The saturation field of the spin-½ Heisenberg orthogonal-dimer chain

Each cell n ∈ ℤ has spins aₙ, bₙ, cₙ and dₙ of length ½ (ħ = 1), and

H = H₀ − h Sᶻ_total, with H₀ = Σₙ [aₙ·bₙ + aₙ·cₙ + bₙ·dₙ + cₙ·dₙ + 2 (bₙ·cₙ + dₙ·aₙ₊₁)].

Bracket h_sat, the least h at which the polarized state is a ground state.

Upper bounds are rounded up.

The polarized state has ⟨H₀⟩ = 4 × 1/4 + 2 × 2 × 1/4 = 2 per cell. A magnon (one spin lowered by a step) of momentum k costs an eigenvalue of h + T, where the Hermitian matrix T has

T_aa = −2, T_bb = −2, T_cc = −2, T_dd = −2, T_ab = 0.5, T_ac = 0.5, T_ad = e^(−ik), T_bc = 1, T_bd = 0.5, T_cd = 0.5.

With u = cos k, det(h + T) = (h − 3)(h³ − 5h² + 6h + u − 1). This is h(h − 2)(h − 3)² at k = 0 and (h − 3)(h − 1)(h² − 4h + 2) at k = π. Over all k, the largest root in h occurs at k = π. Below it a magnon lowers the energy, so h_sat ≥ h₁ = 2 + √2 ≈ 3.41421.

For each spin let ν = ½ − Sᶻ and β = S⁺. Then, summing the quadratic form over sites, H = const + β†(h + T)β + V, with

V = Σₙ [ν(aₙ)ν(bₙ) + ν(aₙ)ν(cₙ) + ν(bₙ)ν(dₙ) + ν(cₙ)ν(dₙ) + 2 [ν(bₙ)ν(cₙ) + ν(dₙ)ν(aₙ₊₁)]].

Every part is nonnegative at h₁, so h_sat = h₁ exactly.

For comparison, H is the sum of the translates of

K = a₁·b₁ + a₁·c₁ + b₁·d₁ + c₁·d₁ + 2 (b₁·c₁ + d₁·a₂) − h[(1/2) (aᶻ₁ + aᶻ₂) + bᶻ₁ + cᶻ₁ + dᶻ₁],

whose polarized state lies below all its states with 1, 2, 3 and 4 magnons beyond h ≈ 3.5514, 3.073, 2.290 and 1.000 respectively (no larger number needs more than the highest of these), so h_sat ≤ 3.552. Adding to K the best terms that cancel between translates gives 3.41422.

With coupling g on bₙ·cₙ + dₙ·aₙ₊₁, the cluster a₁…c₂ confirms each h₁ as h_sat to 0.00001:

g | h₁ | reached at
−2 | 2 | k = 0
0.5 | (5 + √17)/4 ≈ 2.2808 | k = π
1 | (3 + √5)/2 ≈ 2.6180 | k = π
3 | (5 + √13)/2 ≈ 4.3028 | k = π
4 | 3 + √5 ≈ 5.2361 | k = π
6 | 4 + √10 ≈ 7.1623 | k = π